Temple's bound for Li₂H₆¹¹⁺ as a piece of the triangular lattice

Nuclei 1–8, of charges 1, 1, 3, 3, 1, 1, 1, 1, are fixed in the xy plane at (0,2), (2,2), (3,1), (3,3), (4,0), (4,4), (5,1) and (5,3), with x in units of 0.5 and y in units of 0.5√3. An electron in ℝ³, at distances r₁, …, r₈ from them, has H = −½Δ − 1/r₁ − 1/r₂ − 3/r₃ − 3/r₄ − 1/r₅ − 1/r₆ − 1/r₇ − 1/r₈ in atomic units. We enclose its ground energy E from a trial function's mean ⟨H⟩ and variance σ².

Bounds are rounded outwards (lower ones down, upper ones up), and gaps come from the printed numbers. Each basis's ⟨H⟩ and Eckart's numerator are rounded up, and ρ and Eckart's denominator down.

The point group C₂v makes the sites within {3,4}, {5,6} and {7,8} equivalent. The distances, which the sums use unrounded, are
site | to 1 | to 2 | to 3 | to 4 | to 5 | to 6 | to 7 | to 8 | others' charge/distance, summed | ⟨H⟩ in its 1s orbital
1 | 0 | 1 | 1.73 | 1.73 | 2.65 | 2.65 | 2.65 | 2.65 | 5.98 | −5.88
2 | 1 | 0 | 1 | 1 | 2 | 2 | 1.73 | 1.73 | 9.15 | −7.61
3 | 1.73 | 1 | 0 | 1.73 | 1 | 2.65 | 1 | 2 | 6.19 | −10.7
5 | 2.65 | 2 | 1 | 2.65 | 0 | 3.46 | 1 | 2.65 | 6.68 | −6.03
7 | 2.65 | 1.73 | 1 | 2 | 1 | 2.65 | 0 | 1.73 | 7.41 | −6.63

The ground state has no node, so the group leaves it unchanged, and all trial functions below are invariant too. If ρ is at most the next level of that symmetry, then ⟨(H−E)(H−ρ)⟩ ≥ 0, so E ≥ ⟨H⟩ − σ²/(ρ − ⟨H⟩) once ⟨H⟩ < ρ. Birman–Schwinger with N Sturmian shells on each of the 8 sites and a bounded tail certifies these floors under the first three such levels:
N | lowest | second | third | time
2 | −18.1 | −11.6 | −11.6 | 60 ms
4 | −12.5 | −8.37 | −7.85 | 60 ms
6 | −11.4 | −7.81 | −7.30 | 0.2 s
8 | −11.2 | −7.71 | −7.16 | 0.5 s
12 | −11.03 | −7.669 | −7.094 | 8.1 s
So take ρ = −7.67.

As a first trial function u, add up
e^(−r₂²) + e^(−8r₂²);
3e^(−rᵢ²) + 10e^(−8rᵢ²) for i = 3,4.
With T = −½Δ and V = T − H, normalized u has ⟨T⟩ = 3.20, ⟨V⟩ = 13.80, ‖Tu‖² = 42.7, 2⟨Tu,Vu⟩ = 150.9 and ⟨V²⟩ = 242.6. So ⟨H⟩ is in [−10.60, −10.59] and σ² = ‖Hu‖² − ⟨H⟩² ≈ 42.7 − 150.9 + 242.6 − 112.2, from unrounded integrals, is at most 22.3, which gives E ≥ −10.60 − 22.3/2.92 ≥ −18.3.

Now give each site Gaussians with exponents 0.2×2.5ʲ, j = 0–31 for s, 1–10 for p, 1–6 for d and 2–4 for f, and keep their combinations of that symmetry; the interval integrals take 32 s. Temple uses the Ritz vector, and Lehmann's bound is Temple's maximized over the basis, which grows in j or in angular momentum, whichever gives the smaller σ². The split is the percentage of σ² within 0.04 of a site, from 0.04 to 0.4, and beyond 0.4 (uncertified).
basis | size | ⟨H⟩ | σ² ≤ | split | Temple | Lehmann | its gap/(−E)
s, j≤3 | 20 | −10.53 | 18.3 | 37/53/10 | −17.0 | −13.4 | 26%
s, j≤6 | 35 | −10.90 | 14.0 | 85/13/2 | −15.3 | −12.6 | 15%
s, j≤10 | 55 | −10.916 | 3.14 | 87/4/9 | −11.89 | −11.64 | 6.6%
s, j≤15 | 80 | −10.916 | 0.682 | 42/14/44 | −11.13 | −11.11 | 1.8%
sp, j≤15 | 160 | −10.9695 | 0.322 | 87/3/10 | −11.068 | −11.046 | 0.70%
sp, j≤20 | 185 | −10.9695 | 0.0750 | 42/13/45 | −10.993 | −10.990 | 0.19%
spd, j≤20 | 263 | −10.97185 | 0.0308 | 92/2/6 | −10.9812 | −10.9805 | 0.079%
spd, j≤25 | 288 | −10.97185 | 0.00548 | 53/10/37 | −10.9736 | −10.9734 | 0.014%
spd, j≤31 | 318 | −10.971852 | 0.00279 | 9/19/72 | −10.97270 | −10.97252 | 0.0061%
spdf, j≤31 | 366 | −10.971926 | 0.000733 | 30/19/51 | −10.97215 | −10.97211 | 0.0017%
In the last row Temple's bound is 0.000733/3.30 ≈ 0.00022 under ⟨H⟩, and beats the Sturmian floor −11.03.

Raising the top exponent from 1.8×10⁷ to 1.8×10⁹ divides σ² by 5.6 and lifts Temple's bound by 0.0076, while the unrounded ⟨H⟩ moves by less than 10⁻⁹. A missing cusp costs variance in proportion to (charge × ψ)² at the site. The best ψ has |ψ| = 0.039 at {1}, |ψ| = 0.44 at {2}, |ψ| = 1.9 at {3,4}, |ψ| = 0.11 at {5,6} and |ψ| = 0.16 at {7,8}, which, counting every site, predicts shares of <1%, <1%, 100%, <1% and <1%; within 0.04 of the sites, the row spd, j≤20 has <1%, <1%, 99%, <1% and <1%. In the row s, j≤6, Lehmann's vector cuts Temple's error, measured from −10.971926, 2.7-fold although only 54% of it is the wanted state; 35% is the last row's second Ritz state, at −7.66.

Leaving out some of the 366 functions moves the two unrounded bounds as follows:
left out | ⟨H⟩ rises by | Lehmann falls by
j>10 | 5.3×10⁻⁵ | 0.23
exponents up to 0.5 | 7.1×10⁻⁵ | 0.00018
p | 0.0018 | 0.011
d | 0.00071 | 0.0046
f | 7.4×10⁻⁵ | 0.00041
those on {1} | 4.2×10⁻⁵ | 0.00018
those on {2} | 0.0037 | 0.0033
those on {3,4} | 0.56 | 0.66
those on {5,6} | 0.00046 | 0.0016
those on {7,8} | 0.0011 | 0.0026

The second level's floor from N = 2, −11.6, is under E itself and can't serve as ρ. With ρ = −8.37 from N = 4, Temple's last gap would be 0.00028 in place of 0.00022. Ignoring symmetry, ρ couldn't exceed the first excited level, about −10.515 (uncertified), which would widen the gap at least 7.2-fold. Lehmann's method with two levels under ρ = −7.1 gives E ≥ −10.97208. Its floor for the second level of this symmetry, with the second Ritz value, puts that level in [−7.65554, −7.65516], which is [3.31638, 3.31692] above E. By Eckart's inequality, at most (⟨H⟩ − E)/(ρ − E) ≤ 0.00016/3.30 ≤ 4.9×10⁻⁵ of the last Ritz vector's squared norm lies outside the true state. Altogether −10.97208 ≤ E ≤ −10.971926.